Spin conditions in density-matrix bounds: MnS, (11e, 9o)

The bond length is set to 2.04 Å. H is the Coulomb Hamiltonian of 11 electrons in the 9 natural orbitals of a CASSCF/cc-pVDZ solution, averaged equally over ⁶A₁ and ⁴B₁, with 15 inner orbitals (9 a₁, 3 b₁, 3 b₂) kept full. This finite model is defined by its integrals in double precision, and its lower bounds say nothing about the continuum.

Orbitals (C2v labels; main atomic weights):
1 (b₂): S 3pπ
2 (a₁): σ; S 3p 75%, Mn 4s 15%
3 (b₁): π; S 3p 77%, Mn 3d 22%
4 (a₁): σ on Mn; Mn 3d 65%, Mn 4s 33%
5 (b₂): Mn 3dπ
6 (a₂), 7 (a₁): Mn 3dδ
8 (b₁): π*; Mn 3d 78%, S 3p 21%
9 (a₁): σ*; Mn 4s 44%, Mn 3d 26%

The determinant Φ with occupations |222111110⟩ and unpaired spins up lies at −1547.3051 hartree. E is H's lowest sextet eigenvalue, in millihartree (mEh) from there, and −E will be called the correlation energy. How much does each way of imposing the spin tighten the lower bound, and can the bounds order the sextet and the quartet of this H?

Energy bounds are rounded outwards (lower ones down, upper ones up). The gaps and percentages that follow come from the printed numbers.

⟨H⟩ is linear in the one- and two-electron density matrices (the moments), so its minimum under conditions that every state obeys is a lower bound, here certified in interval arithmetic. The minimizing moments are called the optimum. With annihilators a, occupations n = a†a and their total N, ⟨B†B⟩ ≥ 0 for any linear combination B of monomials aa (D), a†a† (Q) or a†a (G). For aaa (T1) or a†aa (T2), the three-electron terms cancel in ⟨B†B + BB†⟩ ≥ 0. T2′ is ⟨B†B + CC†⟩ ≥ 0, where C is of type a†aa and B adds single annihilators to it.

Full CI (192 ⁶A₁ functions) gives a state Ψ with the leading weights |222111110⟩ 0.723, |212111111⟩ 0.144, |202111112⟩ 0.034, |221111120⟩ 0.025, |211111121⟩ 0.021, |222011111⟩ 0.020 and occupations 1.989, 1.742, 1.938, 0.978, 1.010, 1.000, 1.000, 1.061, 0.281. Ψ proves E ≤ −88.859 and is numerically exact, so a lower bound's gap to that is its own slack. The lowest doublet (²A₂, led by |222201200⟩ 0.403, |122211200⟩ 0.092) is at most 49.4, the lowest quartet (⁴B₁, led by |222211100⟩ 0.271, |221211110⟩ 0.217) is at most −57.776 and the lowest octet (⁸B₁, led by |221111111⟩ 0.926, |211111112⟩ 0.063) is at most −61.1.

With only ⟨X(N − 11)⟩ = 0, for X = 1 or a†a, every spin is admitted. ⟨X(S_z − 5/2)⟩ = 0 admits every S ≥ 5/2. ⟨S²⟩ = 35/4 on spin-averaged moments admits mixtures, such as 7/12 quartet and 5/12 octet (7/12×15/4 + 5/12×63/4 = 35/4). Those trial states give 7/12×(−57.776) + 5/12×(−61.1) ≈ −59.2, which is above E, so this mixture does no harm. One can also fix ⟨S²⟩ together with any S_z of the sextet. In the top component, S_z = 5/2, which is Ψ's and has 8 ↑ and 3 ↓ electrons, ⟨S₋S₊⟩ = 35/4 − 5/2×7/2 = 0, so ⟨XS₊⟩ = 0 as well.

Lower bounds on E, with gaps over the correlation energy (– was not run):
imposed | moments | DQG | DQG+T1 | DQG+T1+T2′ | seconds | ⟨S²⟩ at DQG
no spin | 498 | −110.5 (24%) | −100.97 (14%) | −91.12 (2.5%) | 0.5/1.4/10 | 7.71
S², averaged | 498 | −109.8 (24%) | −99.65 (12%) | −91.12 (2.5%) | 0.6/1.4/7.9 | 8.75
S_z = 5/2 alone | 1,279 | −90.656 (2.0%) | −89.577 (0.81%) | – | 3.3/7.5 | 9.05
S², S_z = 1/2 | 1,279 | −108.9 (23%) | −98.90 (11%) | – | 2.5/4.7 | 8.75
S², S_z = 3/2 | 1,279 | −105.81 (19%) | −96.33 (8.4%) | – | 3.0/6.1 | 8.75
S², S_z = 5/2, S₊ | 1,279 | −89.729 (0.98%) | −89.436 (0.65%) | −88.903 (0.050%) | 3.2/7.3/58 | 8.75

The top component closes 96% of the averaged DQG gap.

With S_z = 5/2 alone, the DQG optimum breaks ⟨XS₊⟩ = 0 for X = a†₄↓a₄↑.
term of XS₊ | Ψ | that optimum
a†₁↑a†₄↓a₄↑a₁↓ | 0.000 | 0.000
a†₂↑a†₄↓a₄↑a₂↓ | −0.046 | −0.039
a†₃↑a†₄↓a₄↑a₃↓ | 0.001 | 0.002
n₄↓ − n₄↑n₄↓ | 0.017 | 0.027
a†₄↓a†₅↑a₅↓a₄↑ | 0.007 | 0.017
a†₄↓a†₆↑a₆↓a₄↑ | 0.009 | 0.018
a†₄↓a†₇↑a₇↓a₄↑ | 0.009 | 0.018
a†₄↓a†₈↑a₈↓a₄↑ | 0.006 | 0.015
a†₄↓a†₉↑a₉↓a₄↑ | −0.002 | 0.003
sum | 0.001 (0 before rounding) | 0.061

Even in the top component, the DQG optimum violates T1, for example on orbitals 6 [Mn 3dδ] and 8 [π*]. For B = a₈↓a₆↓a₆↑ (braces are anticommutators), {B†, B} = n₆↑n₆↓n₈↓ + (1−n₆↑)(1−n₆↓)(1−n₈↓) = 1 − n₆↑ − n₆↓ − n₈↓ + n₆↑n₆↓ + n₆↑n₈↓ + n₆↓n₈↓ has the mean 0.0001 in Ψ, but −0.0002 in that optimum. Alone, this inequality gives E ≥ −89.726, closing 0.3% of the gap.

With averaged moments, the DQG optimum violates T1, for example on orbitals 3 [π], 6 [Mn 3dδ] and 8 [π*]. Take B₁ = a₈↓a₆↑a₃↑ and B₂ = a₈↑a₆↓a₃↑.
rounded mean of | averaged Ψ | DQG
{B₁†, B₁} = n₃↑n₆↑n₈↓ + (1−n₃↑)(1−n₆↑)(1−n₈↓) = 1 − n₃↑ − n₆↑ − n₈↓ + n₃↑n₆↑ + n₃↑n₈↓ + n₆↑n₈↓ | 0.177 | 0.156
{B₂†, B₂} = n₃↑n₆↓n₈↑ + (1−n₃↑)(1−n₆↓)(1−n₈↑) | 0.167 | 0.142
{B₁†, B₂} = [n₃↑ + (1−n₃↑)]a†₆↑a†₈↓a₈↑a₆↓ = a†₆↑a†₈↓a₈↑a₆↓ | 0.156 | 0.158
In the last column the cross term's size exceeds the Cauchy–Schwarz limit √(0.156×0.142) = 0.149. For B = B₁ − B₂, ⟨B†B + BB†⟩ = 0.156 + 0.142 − 2×0.158 = −0.018, against 0.032 in the averaged Ψ.

The quartet is bounded with averaged moments and ⟨S²⟩ = 15/4. With the top component's bounds and the two trial energies, that encloses its height above the sextet.
conditions | quartet ≥ | at least | at most
DQG | −98.2 | −98.2 − (−88.859) = −9.341 | −57.776 − (−89.729) = 31.953
DQG+T1 | −87.9 | −87.9 − (−88.859) = 0.959 | −57.776 − (−89.436) = 31.660
DQG+T1+T2′ | −62.78 | −62.78 − (−88.859) = 26.079 | −57.776 − (−88.903) = 31.127
DQG+T1 proves that the sextet is the lower of the two in these orbitals, and the last rung pins the splitting to a width of 5.048, or 16% of the trial energies' difference.